Spin conditions in density-matrix bounds: hypofluorous acid (HOF) with O–F at 2.8 Å, (10e, 7o)

The model geometry is Cs, with these bond lengths in Å: O–F 1.40; O–H 0.97. Angle: H–O–F 99°. From there O–F is set to 2.8 Å, the pieces moving rigidly. H is the Coulomb Hamiltonian of 10 electrons in the 7 natural orbitals of a CASSCF/cc-pVDZ solution, averaged equally over ³A″ and ¹A′, with 4 inner orbitals (4 a′) kept full. This finite model is defined by its integrals in double precision, and its lower bounds say nothing about the continuum.

Orbitals (Cs labels; main atomic weights):
1 (a′): O 2s
2 (a″): F 2pπ
3 (a′): σ(O–H); O 2p 66%, H 1s 29%
4 (a′): O 2p
5 (a″): O 2pπ
6 (a′): F 2p
7 (a′): σ*(O–H); H 1s 60%, O 2p 24%

The determinant Φ with occupations |2222110⟩ and unpaired spins up lies at −174.7551 hartree. E is H's lowest triplet eigenvalue, in millihartree (mEh) from there, and −E will be called the correlation energy. How much does each way of imposing the spin tighten the lower bound, and can the bounds order the triplet and the singlet of this H?

Energy bounds are rounded outwards (lower ones down, upper ones up). The gaps and percentages that follow come from the printed numbers, and are rounded up where marked ≤.

⟨H⟩ is linear in the one- and two-electron density matrices (the moments), so its minimum under conditions that every state obeys is a lower bound, here certified in interval arithmetic. The minimizing moments are called the optimum. With annihilators a, occupations n = a†a and their total N, ⟨B†B⟩ ≥ 0 for any linear combination B of monomials aa (D), a†a† (Q) or a†a (G). For aaa (T1) or a†aa (T2), the three-electron terms cancel in ⟨B†B + BB†⟩ ≥ 0. T2′ is ⟨B†B + CC†⟩ ≥ 0, where C is of type a†aa and B adds single annihilators to it.

Full CI (110 ³A″ functions) gives a state Ψ with the leading weights |2222110⟩ 0.959, |2221120⟩ 0.014, |2121220⟩ 0.014, |2202112⟩ 0.011, |2212111⟩ 0.0011, |1222111⟩ 0.00039 and occupations 1.999, 1.986, 1.977, 1.971, 1.014, 1.028, 0.024. Ψ proves E ≤ −32.332 and is numerically exact, so a lower bound's gap to that is its own slack. The lowest singlet (¹A′, led by |2221210⟩ 0.878, |2222200⟩ 0.072) is at most −32.468 and the lowest quintet (⁵A″, led by |2221111⟩ 0.986, |2211112⟩ 0.012) is at most 563.3.

With only ⟨X(N − 10)⟩ = 0, for X = 1 or a†a, every spin is admitted, so the singlet caps the bound at −32.468. ⟨X(S_z − 1)⟩ = 0 admits every S ≥ 1. ⟨S²⟩ = 2 on spin-averaged moments admits mixtures, such as 2/3 singlet and 1/3 quintet (2/3×0 + 1/3×6 = 2). Those trial states give 2/3×(−32.468) + 1/3×563.3 ≈ 166.1, which is above E, so this mixture does no harm. One can also fix ⟨S²⟩ together with any S_z of the triplet. In the top component, S_z = 1, which is Ψ's and has 6 ↑ and 4 ↓ electrons, ⟨S₋S₊⟩ = 2 − 1×2 = 0, so ⟨XS₊⟩ = 0 as well.

Lower bounds on E, with gaps over the correlation energy (– was not run):
imposed | moments | DQG | DQG+T1 | DQG+T1+T2′ | seconds | ⟨S²⟩ at DQG
no spin | 365 | −35.57 (10%) | −34.086 (5.4%) | −32.520 (0.58%) | 0.2/0.4/2.5 | 0.68
S², averaged | 365 | −34.96 (8.1%) | −33.491 (3.6%) | −32.364 (0.099%) | 0.2/0.4/2.3 | 2.00
S_z = 1 alone | 923 | −32.476 (0.45%) | −32.365 (0.10%) | – | 1/2.0 | 2.00
S², S_z = 0 | 923 | −34.78 (7.6%) | −33.218 (2.7%) | – | 1.1/1.6 | 2.00
S², S_z = 1, S₊ | 923 | −32.461 (0.40%) | −32.362 (0.093%) | −32.333 (≤ 0.0031%) | 1.0/1.8/13 | 2.00

The top component closes 95% of the averaged DQG gap.

Even in the top component, the DQG optimum violates T1, for example on orbitals 3 [σ(O–H)], 4 [O 2p] and 6 [F 2p]. For B = a₆↓a₄↓a₃↑ (braces are anticommutators), {B†, B} = n₃↑n₄↓n₆↓ + (1−n₃↑)(1−n₄↓)(1−n₆↓) = 1 − n₃↑ − n₄↓ − n₆↓ + n₃↑n₄↓ + n₃↑n₆↓ + n₄↓n₆↓ has the rounded mean 0.000 in Ψ, but −0.005 in that optimum. Alone, this inequality gives E ≥ −32.454, closing 5.4% of the gap.

There too, the DQG optimum violates T2, for example on orbitals 4 [O 2p], 6 [F 2p] and 7 [σ*(O–H)]. For B = a†₇↑a₆↓a₄↓, {B†, B} = n₄↓n₆↓(1−n₇↑) + (1−n₄↓)(1−n₆↓)n₇↑ = n₇↑ + n₄↓n₆↓ − n₄↓n₇↑ − n₆↓n₇↑ has the rounded mean 0.000 in Ψ, but −0.005 in that optimum. Alone, this inequality gives E ≥ −32.453, closing 6.2% of the gap.

With averaged moments, the DQG optimum violates T1, for example on orbitals 3 [σ(O–H)], 6 [F 2p] and 7 [σ*(O–H)]. For B = a₇↑a₆↓a₃↑, {B†, B} = n₃↑n₆↓n₇↑ + (1−n₃↑)(1−n₆↓)(1−n₇↑) = 1 − n₃↑ − n₆↓ − n₇↑ + n₃↑n₆↓ + n₃↑n₇↑ + n₆↓n₇↑ has the mean 0.001 in the averaged Ψ, but −0.002 in that optimum.

The singlet is bounded with averaged moments and ⟨S²⟩ = 0. With the top component's bounds and the two trial energies, that encloses its height above the triplet.
conditions | singlet ≥ | at least | at most
DQG | −34.85 | −34.85 − (−32.332) = −2.518 | −32.468 − (−32.461) = −0.007
DQG+T1 | −33.533 | −33.533 − (−32.332) = −1.201 | −32.468 − (−32.362) = −0.106
DQG+T1+T2′ | −32.484 | −32.484 − (−32.332) = −0.152 | −32.468 − (−32.333) = −0.135
DQG proves that the singlet is the lower of the two in these orbitals, and the last rung pins the splitting to a width of 0.017, or 13% of the trial energies' difference.